A correlation in the three-state Potts antiferromagnet in a field on the kagome lattice

The infinite kagome lattice has sites A, B and C in each cell (x,y). The bonds are A–B, A–B(−1,0), A–C, A–C(0,−1), B–C, B–C(1,−1) and their translates, where a bare letter means cell 0. Each site has a colour a, b or c. δᵢⱼ is 1 for equal colours, uᵢ is 1 for colour a, and both are otherwise 0. The Boltzmann weight has a factor (3/4)^δᵢⱼ for each bond and 2^uᵢ for each site. Bound ⟨δᵢⱼ⟩ on sites A and C, averaged over the lattice's symmetries, in any periodic Gibbs state.

Bounds are rounded outwards (lower ones down, upper ones up), and the gaps between them come from the printed numbers.

Averaging over lattice symmetries and exchanging b and c keeps a state Gibbs. In a Gibbs state any finite set of free sites has Boltzmann probabilities given its boundary (the Dobrushin–Lanford–Ruelle equations), but the boundary's distribution is unknown. So any quantity's average lies between its least and greatest conditional mean, and terms that average to zero by symmetry may be added to it first. The tables give these conditional means, with one boundary state for each distinct row of means, and in each ⟨X⟩ is the wanted average.

Let site 0 = A be free, with the boundary 1 = B, 2 = B(−1,0), 3 = C, 4 = C(0,−1). Take X = (δ₀₁ + δ₀₂ + δ₀₃ + δ₀₄)/4, Y = u₀, V = (u₁ + u₂ + u₃ + u₄)/4 and W = (δ₁₃ + δ₂₄)/2. By symmetry ⟨Y⟩ = ⟨V⟩ and ⟨X⟩ = ⟨W⟩.
boundary | odds a:b:c | X | Y | V | W | X + (2/13)(Y − V) − (1/6)(X − W) | X + (3/19)(Y − V)
aaaa | 81:128:128 | 81/337 | 81/337 | 1 | 1 | 0.250 | 0.120
aaab | 27:24:32 | 105/332 | 27/83 | 3/4 | 1/2 | 0.282 | 0.249
aabb | 18:9:16 | 27/86 | 18/43 | 1/2 | 0 | 0.249 | 0.301
aabc | 3:2:2 | 5/14 | 3/7 | 1/2 | 0 | 0.287 | 46/133
abab | 18:9:16 | 27/86 | 18/43 | 1/2 | 1 | 0.416 | 0.301
abac | 3:2:2 | 5/14 | 3/7 | 1/2 | 1/2 | 0.370 | 46/133
abbb | 96:27:64 | 177/748 | 96/187 | 1/4 | 1/2 | 0.321 | 0.278
abbc | 8:3:4 | 3/10 | 8/15 | 1/4 | 0 | 0.294 | 0.345
abcb | 8:3:4 | 3/10 | 8/15 | 1/4 | 1/2 | 0.377 | 0.345
bbbb | 512:81:256 | 27/283 | 512/849 | 0 | 1 | 0.339 | 0.191
bbbc | 128:27:48 | 129/812 | 128/203 | 0 | 1/2 | 0.313 | 0.258
bbcc | 32:9:9 | 9/50 | 16/25 | 0 | 0 | 323/1300 | 0.281
bcbc | 32:9:9 | 9/50 | 16/25 | 0 | 1 | 0.415 | 0.281
X + (2/13)(Y − V) − (1/6)(X − W) is least at bbcc, so ⟨X⟩ ≥ 323/1300. X + (3/19)(Y − V) is greatest at aabc and abac, so ⟨X⟩ ≤ 46/133.

Let sites 0 = B(−1,0) and 1 = A be free, with the boundary 2 = A(−1,0), 3 = C(−1,0), 4 = C(0,−1), 5 = B, 6 = C. Take X = δ₀₁, Y = (u₀ + u₁)/2, V = (u₂ + u₃ + u₄ + u₅ + u₆)/5 and W = u₄. By symmetry ⟨Y⟩ = ⟨V⟩ and ⟨Y⟩ = ⟨W⟩.
boundary | X | Y | V | W | X − (3/49)(Y − V) − (1/108)(Y − W) | X − (1/30)(Y − V) − (1/22)(Y − W)
aaaaa | 0.2745 | 0.2998 | 1 | 1 | 0.324 | 0.3297
aaaab | 0.270 | 0.343 | 4/5 | 1 | 0.304 | 0.315
aaabb | 0.265 | 0.388 | 3/5 | 1 | 0.284 | 0.300
aaabc | 59/223 | 263/669 | 3/5 | 1 | 0.283 | 0.299
aabaa | 181/645 | 83/215 | 4/5 | 0 | 0.302 | 0.277
aabab | 199/685 | 59/137 | 3/5 | 0 | 0.297 | 0.277
aabac | 2/7 | 73/168 | 3/5 | 0 | 0.292 | 0.271
aabbb | 0.299 | 0.474 | 2/5 | 0 | 0.290 | 0.275
aabbc | 0.296 | 0.482 | 2/5 | 0 | 0.287 | 0.271
aabcc | 0.2916 | 0.4811 | 2/5 | 0 | 0.2822 | 0.267
abaab | 181/645 | 83/215 | 3/5 | 1 | 0.299 | 0.316
abaac | 0.274 | 0.385 | 3/5 | 1 | 0.293 | 0.309
ababb | 199/685 | 59/137 | 2/5 | 1 | 0.294 | 0.315
ababc | 2/7 | 73/168 | 2/5 | 1 | 0.289 | 0.310
abacc | 0.279 | 0.429 | 2/5 | 1 | 0.283 | 0.304
abbab | 0.315 | 0.475 | 2/5 | 0 | 0.306 | 0.291
abbac | 73/237 | 340/711 | 2/5 | 0 | 0.299 | 0.284
abbbb | 0.337 | 0.518 | 1/5 | 0 | 0.313 | 0.303
abbbc | 0.334 | 0.526 | 1/5 | 0 | 0.309 | 0.299
abbcc | 0.327 | 0.524 | 1/5 | 0 | 0.302 | 0.292
abcab | 9/29 | 14/29 | 2/5 | 0 | 0.301 | 0.286
abcbb | 255/763 | 404/763 | 1/5 | 0 | 0.309 | 0.299
abccc | 0.3297 | 0.5207 | 1/5 | 0 | 0.305 | 0.295
bbabb | 0.3152 | 0.4750 | 1/5 | 1 | 0.303 | 0.3299
bbabc | 73/237 | 340/711 | 1/5 | 1 | 0.296 | 0.322
bbacc | 0.29657 | 0.47231 | 1/5 | 1 | 0.285 | 0.311
bbbbb | 0.373 | 0.561 | 0 | 0 | 0.333 | 0.329
bbbbc | 0.371 | 0.568 | 0 | 0 | 0.331 | 0.326
bbbcc | 0.362 | 0.567 | 0 | 0 | 0.322 | 0.317
bbcbb | 0.37519 | 0.57675 | 0 | 0 | 0.335 | 0.3297
bbcbc | 310/833 | 480/833 | 0 | 0 | 0.332 | 0.327
bcabc | 9/29 | 14/29 | 1/5 | 1 | 0.298 | 0.324
X − (3/49)(Y − V) − (1/108)(Y − W) is least at aabcc, so ⟨X⟩ ≥ 0.2822. X − (1/30)(Y − V) − (1/22)(Y − W) is greatest at bbabb, so ⟨X⟩ ≤ 0.3299.

Using every such identity gives a linear program for the boundary states' probabilities. Each row below adds one set of free sites, which replaces any that it contains. Gaps are relative to |⟨δᵢⱼ⟩ − 1/3|, the distance from random states, which is 0.0339 at the last row's midpoint.
region added | unknowns | ⟨δᵢⱼ⟩ ≥ | ⟨δᵢⱼ⟩ ≤ | gap | time
each single site | 17 | 0.258 | 0.341 | 245% | <0.01 s
B(−1,0), A | 70 | 0.294 | 0.308 | 41% | 0.02 s
C(0,−1), B(−1,0), A | 76 | 0.296 | 0.308 | 35% | 0.02 s
A, B, A(1,0) | 272 | 0.2970 | 0.3028 | 17% | 0.1 s
A, C, B(−1,1), A(0,1) | 1,094 | 0.2989 | 0.3000 | 3.2% | 5 s
B(0,−1), C(0,−1), A(1,−1), A, B | 1,668 | 0.2989 | 0.3000 | 3.2% | 22 s
B(0,−1), C(0,−1), A(1,−1), C(1,−1), A, B | 1,146 | 0.2989 | 0.3000 | 3.2% | 4 s

In row 4, the range is [0.2784, 0.3436] from one region and its own symmetries alone, [0.2938, 0.3145] with identities between single sites and [0.2969, 0.3030] with those between pairs. The largest shifts, in total variation, that each neighbour alone can cause in a site's distribution sum to as much as 4×0.1172 ≈ 0.469, so Dobrushin's criterion proves the Gibbs state unique. With the weight (3/4)^(δᵢⱼ) changed to w^(δᵢⱼ), row 4 gives [0.1882, 0.2194] at w = 2/5, [0.2527, 0.2656] at w = 3/5, [0.3222, 0.3251] at w = 5/6 and [0.3457, 0.3467] at w = 10/11.